Be₂⁷⁺ at a bond length of 0.5, lowest πu state: from a local energy fitted at a few configurations to a proof

An electron moves around two fixed nuclei on the z axis: A, of charge 4, at z = −0.25, and B, of charge 4, at z = 0.25. Its distances are a from A and b from B. E is the lowest level with angular momentum 1 about the z axis. In atomic units, without the constant Coulomb energy between A and B,
  H = −∇²/2 + V, with V = −4/a − 4/b.
A large variational calculation gives E ≈ −6.86035 (computed), and the continuum for this symmetry starts at 0. The task is to prove a lower bound without a basis set.

Use the prolate spheroidal coordinates λ = 2(a + b) and μ = 2(a − b), and let p = λ² − μ², so that λ ≥ 1, −1 ≤ μ ≤ 1 and V = −32λ/p. The lowest state is unique and has no nodes beyond those that its symmetry forces, so it is χ times a function of λ and μ that is even in μ, where χ = x + iy. As ∇²χ = 0, ∇²(χf) = χΔf, where Δf = ∇²f + 2∇χ·∇f/χ. Then
  |∇λ|² = 16(λ² − 1)/p, |∇μ|² = 16(1 − μ²)/p, ∇λ·∇μ = 0, Δλ = 64λ/p, Δμ = −64μ/p.

The local energy of φ = χ exp(−S) is
  W = Hφ/φ = V + ΔS/2 − |∇S|²/2.
For any state ψ of this form, integration by parts gives ⟨ψ|H − W|ψ⟩ = ∫|∇ψ − ψ∇φ/φ|²/2 ≥ 0, so E ≥ inf W (Barta's inequality). Here S must be finite inside the region. It may have cusps, but no kink across a surface, which would add a delta function to W. It is easy to choose the coefficients that maximize the lowest W on a sample of configurations, but that proves nothing, since the optimum tends to push W down wherever it is not sampled. So minimize W numerically to find a counterexample, a simple configuration where W is lower, add it to the sample, and optimize again. The coefficients are rounded one at a time, optimizing the rest again. Rounding can lower W a little. The final bound is a round number just below inf W, and its gap to E comes from the printed numbers. Where W can diverge, the constraint is that its leading coefficient is not negative. Limits are for ε → 0⁺.

Take S = αλ + βμ² + γλ/(3 + λ), for which
  W = 16β(1 − μ²)/p + 32(α − 1)λ/p − 64βμ²/p − 32β²μ²(1 − μ²)/p + 32γλ/(p(3 + λ)) − 16γ(λ² − 1)/(p(3 + λ)²) − 32γλ²/(p(3 + λ)²) + 16γλ(λ² − 1)/(p(3 + λ)³) − 8(α + γ/(3 + λ) − γλ/(3 + λ)²)²(λ² − 1)/p.
The last two terms of S were picked by scanning about 25 simple ones, with constants sized from the variational wave function. That scan already optimized S over all configurations, and proved E ≥ −6.8682 with
  S = 0.9184λ − 0.088μ² − 0.426λ/(3 + λ).
Here the coefficients are found again from a sample, and the known optimum's gap to E sets how finely to round, and when to stop.

Begin with a sample of typical configurations, drawn at random from the variational wave function and moved to the nearest points of a coarse grid:
  λ = 3, μ = 1 (on the axis, 0.50 from B): W = −8α² − 4αγ/3 − γ²/18 + 12α − 8β + 7γ/9 − 12
  λ = 1.4, μ = 0.5 (0.23 from B): W ≈ −26.1988 + 26.1988α − 2.33918β + 3.74339γ − (2.11925α + 0.328396γ)² − (1.87317β)²
  λ = 2, μ = 0.5 (0.38 from B): W = −6.4α² − 1.536αγ − 1.6β² − 0.09216γ² + 256α/15 − 16β/15 + 1.7408γ − 256/15
  λ = 5, μ = 0 (in the midplane): W ≈ −6.4 + 6.4α + 0.64β + 0.21γ − (2.7713α + 0.1299γ)²

Round 1. The best coefficients for the sample are about γ = 0.89, β = −0.19 and α = 0.8271, and the lowest W in it is then −6.8385. That is above the computed E, so W must be lower somewhere else.
A counterexample is λ = 3, μ = 0 (in the midplane), where
  W = −64α²/9 − 32αγ/27 − 4γ²/81 + 32α/3 + 16β/9 + 56γ/81 − 32/3.
With these coefficients that is −7.343. Add it to the sample.

Round 2. The best coefficients for the sample are about γ = −0.41, β = −0.0869 and α = 0.91747, and the lowest W in it is then −6.8666.
A counterexample is λ = 2.4, μ = 0.6 (0.45 from B), where
  W ≈ −14.2222 + 14.2222α − 2.37037β + 1.19449γ − (2.65553α + 0.273203γ)² − (1.16847β)².
With these coefficients that is −6.8705. Add it to the sample.

Round 3. The best coefficients for the sample are about γ = −0.42, β = −0.088 and α = 0.918, and the lowest W in it is then −6.8668.
A counterexample is λ = 2.3, μ = 0.4 (0.48 from B), where
  W ≈ −14.347 + 14.347α + 0.623782β + 1.26263γ − (2.58651α + 0.276239γ)² − (0.915621β)².
With these coefficients that is −6.8685. Add it to the sample.

Round 4. The best coefficients for the sample are about γ = −0.43, β = −0.088 and α = 0.9186, and the lowest W in it is then −6.8671.
A counterexample is λ = 6, μ = 0 (in the midplane), where
  W = −70α²/9 − 140αγ/243 − 70γ²/6561 + 16α/3 + 4β/9 + 292γ/2187 − 16/3.
With these coefficients that is −6.8681. Add it to the sample.

Round 5. The best coefficients for the sample are about γ = −0.424, β = −0.0872 and α = 0.91827, and the lowest W in it is then −6.8673.
A counterexample is λ = 2.2, μ = 0.5 (0.43 from B), where
  W ≈ −15.34 + 15.34α − 0.8715β + 1.416γ − (2.587α + 0.287γ)² − (1.143β)².
With these coefficients that is −6.8680. Add it to the sample.

Round 6. The best coefficients for the sample are about γ = −0.43, β = −0.088 and α = 0.91853, and the lowest W in it is then −6.8675.
No configuration is much lower now. With S = 0.91853λ − 0.088μ² − 0.43λ/(3 + λ), the inequality W ≥ −6.8684, with its denominators cleared, was verified rigorously for all configurations by Bernstein subdivision. That proves E ≥ −6.8684, which leaves a gap of 0.0081 to the computed E. This bound is worse than the −6.8682 that the scan had already proved. Without rounding, the lowest W in the sample could reach −6.8674 (computed). So no coefficients can give more than about that, and the rest of the gap needs more terms.